Bounds on the magnetization curve of the spin-1 Heisenberg antiferromagnet on the trellis lattice, J = (1, 1, 1)

Spins 1 sit on the infinite trellis lattice (3³.4²). Its 2D cell has two sites (A1, A2), and A1(1,0) is A1 shifted by (1,0) cells. Each cell's five bonds form three symmetry classes:
class 1, J₁ = 1: A1–A1(1,0), A2–A2(1,0) (making chains)
class 2, J₂ = 1: A1–A2, A1–A2(1,0) (making chains)
class 3, J₃ = 1: A1–A2(0,1) (making dimers)
H = Σ J Sᵢ·Sⱼ − h Σ Sᶻᵢ counts each bond once, with ħ = 1. Bound the ground-state energy per site e at every h ≥ 0, and the field h* at which all spins become polarized.

Decimal bounds and ranges are rounded outwards (lower ends down, upper ends up), the cone's coefficient of sin²θ up and its highest h down. Gaps and the trial energy's size come from the rounded bounds.

Let c₁, c₂, c₃ be the mean of ⟨S·S⟩ over each class, and m that of ⟨Sᶻ⟩. Then e = c₁ + c₂ + (1/2)c₃ − hm. A piece with total spin T has Tᶻ ≤ T, so any rising line under its levels, plotted against T, is an operator inequality in Tᶻ. Averaged over the piece's symmetry copies, it holds for these means in any state. S₁, S₂, … are a piece's spins as listed, and a sum of spins shares its letter with its quantum number.

The bond A1–A1(1,0) has levels −2, −1, 1 at T = 0, 1, 2, so c₁ ≥ max[−2, 2m − 2, 4m − 3].
The bond A1–A2 likewise gives c₂ ≥ max[−2, 2m − 2, 4m − 3].
The bond A1–A2(0,1) likewise gives c₃ ≥ max[−2, 2m − 2, 4m − 3].
(a) On the triangle {A1, A2, A2(1,0)}, T = S₁+S₂+S₃ gives S₁·S₂ + S₁·S₃ + S₂·S₃ = (1/2)T(T+1) − 3. Its lowest level for each T is −3, −2, 0, 3 at T = 0, 1, 2, 3, and Tᶻ averages to 3m. So
  c₁ + 2c₂ ≥ max[−3, 3m − 3, 6m − 4, 9m − 6].
(b) On the square {A1, A2(1,1), A1(1,0), A2(0,1)} (opposite corners first), K = S₁+S₂, L = S₃+S₄ and T = K+L give K·L = (1/2)T(T+1) − (1/2)L(L+1) − (1/2)K(K+1). Its lowest level for each T is −6, −5, −3, 0, 4 at T = 0, 1, 2, 3, 4, and Tᶻ averages to 4m. So
  2c₁ + 2c₃ ≥ max[−6, 4m − 6, 8m − 7, 12m − 9, 16m − 12].
(c) On the 5-site piece {A1, A1(1,0), A2(0,1), A2, A1(−1,0)}, K = S₄+S₅, L = S₂+S₃+K and T = S₁+L give 2S₁·L + S₄·S₅ = T(T+1) − L(L+1) + (1/2)K(K+1) − 4. Its lowest level for each T is −6, −8, −9, −9, −1, 9 at T = 0, 1, 2, 3, 4, 5, and Tᶻ averages to 5m. So
  4c₁ + 3c₂ + 2c₃ ≥ max[−9, 40m − 33, 50m − 41].

Minimizing e under these, with c₁ ≤ 1, c₂ ≤ 1, c₃ ≤ 1 and |m| ≤ 1, gives a broken line:
h | optimal c₁, c₂, c₃ | optimal m | e ≥
0 to 4/5 | −1/5, −7/5, −2 | 0 | −13/5
4/5 to 5/2 | −1, −11/17, −26/17 | 4/17 | −41/17 − (4/17)h
5/2 to 7/2 | −1, −5/8, −3/2 | 1/4 | −19/8 − (1/4)h
7/2 to 5 | −5/6, −7/12, −4/3 | 1/3 | −25/12 − (1/3)h
5 to 6 | −1/2, −1/4, −1 | 1/2 | −5/4 − (1/2)h
6 to 15/2 | −1/6, 1/12, −1/3 | 2/3 | −1/4 − (2/3)h
15/2 to 17/2 | 0, 3/8, 0 | 3/4 | 3/8 − (3/4)h
above 17/2 | 1, 1, 1 | 1 | 5/2 − h
As e is concave in h, and its slope is at least −1, only the corners need proof, each by a positive combination of the inequalities. For example:
  h = 0: e = (1/10)c₃ + (1/5)(c₁ + 2c₂) + (1/5)(4c₁ + 3c₂ + 2c₃) ≥ −1/5 − 3/5 − 9/5 = −13/5
  h = 5: e = (1/2)(c₁ + 2c₂ − 6m) + (1/2)(c₁ + c₃ − 4m) ≥ −2 − 7/4 = −15/4
  h = 17/2: e = (1/2)(c₁ − 4m) + (1/2)(c₃ − 4m) + (1/2)(c₁ + 2c₂ − 9m) ≥ −3/2 − 3/2 − 3 = −6

Trial states give upper bounds. In the cone state the spins have azimuth 0° at A1, 105° at A2, advancing by 150° and 75° per cell along the axes, and one polar angle θ. So e ≤ −1.6248 sin²θ + (5/2) cos²θ − h cos θ, which is least at cos θ ≈ 0.1212 h, up to 1.
State 1 has all spins up: c₁ = 1, c₂ = 1, c₃ = 1 and m = 1, so e ≤ 5/2 − h.

The pieces are added one at a time below. Gaps are relative to 1.624, the size of the trial energy at h = 0. The last column is what the inequalities allow once e is at most the trial energy, before that is rounded.
h | e ≥ from bonds | with (a) | with (b) | with (c) | e ≤ | gap | m over its saturated value
0 | −5.000 | −3.500 | −3.000 | −2.600 | −1.624 (cone) | 60% | ≤ 0.43
2 | −5.000 | −3.500 | −3.000 | −2.883 | −1.867 (cone) | 63% | ≤ 0.60
4 | −5.000 | −3.667 | −3.417 | −3.417 | −2.594 (cone) | 51% | ≤ 0.76
6 | −5.500 | −4.500 | −4.250 | −4.250 | −3.806 (cone) | 27% | 0.23 to 0.88
8 | −6.500 | −5.667 | −5.625 | −5.625 | −5.503 (cone) | 7.5% | 0.62 to 1.00

Above h = 17/2 the lower bound equals the polarized state's energy, so h* ≤ 17/2. The cone is lower than that state up to h = 8.249. So 8.249 ≤ h* ≤ 8.500.